Overlapping pair projectors on a graph of six sites and eight bonds

Each site has d states, and Pᵢⱼ projects two sites on the pair state (i,j) = Σₖ|kk⟩/√d. Enclose the lowest eigenvalue E₀ of
  (a) H = −2P₁₂ − 2P₁₃ − 2P₂₄ − 2P₂₅ − 2P₃₅ − 3P₃₆ − 2P₄₆ − 2P₅₆, with d = 3
  (b) H = −2P₁₂ − 2P₁₃ − 2P₂₄ − 3P₂₅ − 2P₃₅ − 2P₃₆ − 2P₄₆ − 2P₅₆, with d = 3
  (c) H = −3P₁₂ − P₁₃ − 3P₂₄ − 4P₂₅ − 3P₃₅ − 4P₃₆ − P₄₆ − 3P₅₆, with d = 3

Bounds, including intermediate ones, are rounded outwards (lower ones down, upper ones up). Percentages come from the rounded numbers as printed.

(a) Giving each term its own lowest eigenvalue, E₀ ≥ −17. Two projectors that share a site obey PP′P = P/d², so their ranges overlap by 1/d. Divide each bond's coupling into weights w for its two ends. Around one site, Σ wP is then at most the top eigenvalue of the Gram matrix with diagonal w and other entries √(ww′)/d. That matrix is diagonal plus rank one, so a number λ, no less than any w, is at least that eigenvalue if Σ w/(dλ − (d − 1)w) ≤ 1. Split −H into the left sides of
  2P₁₂ + 2P₂₄ + 2P₂₅ ≤ 10/3, as 2/6 + 2/6 + 2/6 = 1
  2P₁₃ + 2P₃₅ + (3/2)P₃₆ ≤ 3.09, as 2/5.27 + 2/5.27 + 1.5/6.27 ≤ 0.9983
  (3/2)P₃₆ + 2P₄₆ + 2P₅₆ ≤ 3.09, as 1.5/6.27 + 2/5.27 + 2/5.27 ≤ 0.9983
So E₀ ≥ −1427/150 ≥ −9.5134.

For an upper bound, take a + b + c with a = (1,2)(3,5)(4,6), b = (1,3)(2,5)(4,6), c = (1,3)(2,4)(5,6). Two such products, drawn together, form loops, and overlap by d^(loops − pairs). Pᵢⱼ multiplies that by 1 if i and j are an odd number of steps apart on a loop, by 1/d if an even number, and by 1/d² if on different loops. So
  ⟨a|H|a⟩ = −(6 + 11/9) = −65/9
  ⟨a|b⟩ = 1/3, ⟨a|H|b⟩ = −(1/3)(10 + 7/9) = −97/27
  ⟨a|c⟩ = 1/9, ⟨a|H|c⟩ = −(1/9)(14 + 3/3) = −5/3
  ⟨b|H|b⟩ = −(6 + 11/9) = −65/9
  ⟨b|c⟩ = 1/3, ⟨b|H|c⟩ = −(1/3)(10 + 7/9) = −97/27
  ⟨c|H|c⟩ = −(6 + 11/9) = −65/9
and ⟨H⟩ = [−65/9 + 2·(−97/27) + 2·(−5/3) − 65/9 + 2·(−97/27) − 65/9]/[1 + 2·(1/3) + 2·(1/9) + 1 + 2·(1/3) + 1] = −1063/123 ≤ −8.6422.

Hence −9.5134 ≤ E₀ ≤ −8.6422, a gap of 13% of the trial energy's depth below the spectrum's mean (at −17/9). Numerically (uncertified) E₀ ≈ −9.1920, so the upper bound has 63% of the slack.

(b) Term by term, E₀ ≥ −17. Split −H into the left sides of
  2P₁₂ + 2P₂₄ + (5/2)P₂₅ ≤ 3.65, as 2/6.95 + 2/6.95 + 2.5/5.95 ≤ 0.9958
  2P₁₃ + (3/2)P₃₅ + P₃₆ ≤ 2.62, as 2/3.86 + 1.5/4.86 + 1/5.86 ≤ 0.9975
  (1/2)P₂₅ + (1/2)P₃₅ + (1/2)P₅₆ ≤ 5/6, as 0.5/1.5 + 0.5/1.5 + 0.5/1.5 = 1
  P₃₆ + 2P₄₆ + (3/2)P₅₆ ≤ 2.62, as 1/5.86 + 2/3.86 + 1.5/4.86 ≤ 0.9975
So E₀ ≥ −2917/300 ≥ −9.7234.

For an upper bound, take 2a + b + c with a = (1,3)(2,5)(4,6), b = (1,2)(3,5)(4,6), c = (1,3)(2,4)(5,6). So
  ⟨a|H|a⟩ = −(7 + 10/9) = −73/9
  ⟨a|b⟩ = 1/3, ⟨a|H|b⟩ = −(1/3)(11 + 6/9) = −35/9
  ⟨a|c⟩ = 1/3, ⟨a|H|c⟩ = −(1/3)(11 + 6/9) = −35/9
  ⟨b|H|b⟩ = −(6 + 11/9) = −65/9
  ⟨b|c⟩ = 1/9, ⟨b|H|c⟩ = −(1/9)(15 + 2/3) = −47/27
  ⟨c|H|c⟩ = −(6 + 11/9) = −65/9
and ⟨H⟩ = [4·(−73/9) + 4·(−35/9) + 4·(−35/9) − 65/9 + 2·(−47/27) − 65/9]/[4 + 4·(1/3) + 4·(1/3) + 1 + 2·(1/9) + 1] = −55/6 ≤ −9.1666.

Hence −9.7234 ≤ E₀ ≤ −9.1666, a gap of 7.7% of the trial energy's depth below the spectrum's mean (at −17/9). Numerically E₀ ≈ −9.4496, so the upper bound has 51% of the slack.

(c) Term by term, E₀ ≥ −22. Split −H into the left sides of
  3P₁₂ + 3P₂₄ + 3P₂₅ ≤ 5, as 3/9 + 3/9 + 3/9 = 1
  P₁₃ + 2P₃₅ + 2P₃₆ ≤ 2.91, as 1/6.73 + 2/4.73 + 2/4.73 ≤ 0.9943
  P₂₅ + P₃₅ + P₅₆ ≤ 5/3, as 1/3 + 1/3 + 1/3 = 1
  2P₃₆ + P₄₆ + 2P₅₆ ≤ 2.91, as 2/4.73 + 1/6.73 + 2/4.73 ≤ 0.9943
So E₀ ≥ −1873/150 ≥ −12.4867.

For an upper bound, take 2a + b + c with a = (1,4)(2,5)(3,6), b = (1,2)(3,6)(4,5), c = (1,2)(3,5)(4,6). So
  ⟨a|H|a⟩ = −(8 + 14/9) = −86/9
  ⟨a|b⟩ = 1/3, ⟨a|H|b⟩ = −(1/3)(11 + 3/3 + 8/9) = −116/27
  ⟨a|c⟩ = 1/9, ⟨a|H|c⟩ = −(1/9)(16 + 6/3) = −2
  ⟨b|H|b⟩ = −(7 + 15/9) = −26/3
  ⟨b|c⟩ = 1/3, ⟨b|H|c⟩ = −(1/3)(11 + 3/3 + 8/9) = −116/27
  ⟨c|H|c⟩ = −(7 + 15/9) = −26/3
and ⟨H⟩ = [4·(−86/9) + 4·(−116/27) + 4·(−2) − 26/3 + 2·(−116/27) − 26/3]/[4 + 4·(1/3) + 4·(1/9) + 1 + 2·(1/3) + 1] = −201/19 ≤ −10.5789.

Hence −12.4867 ≤ E₀ ≤ −10.5789, a gap of 23% of the trial energy's depth below the spectrum's mean (at −22/9). Numerically E₀ ≈ −11.7307, so the upper bound has 60% of the slack.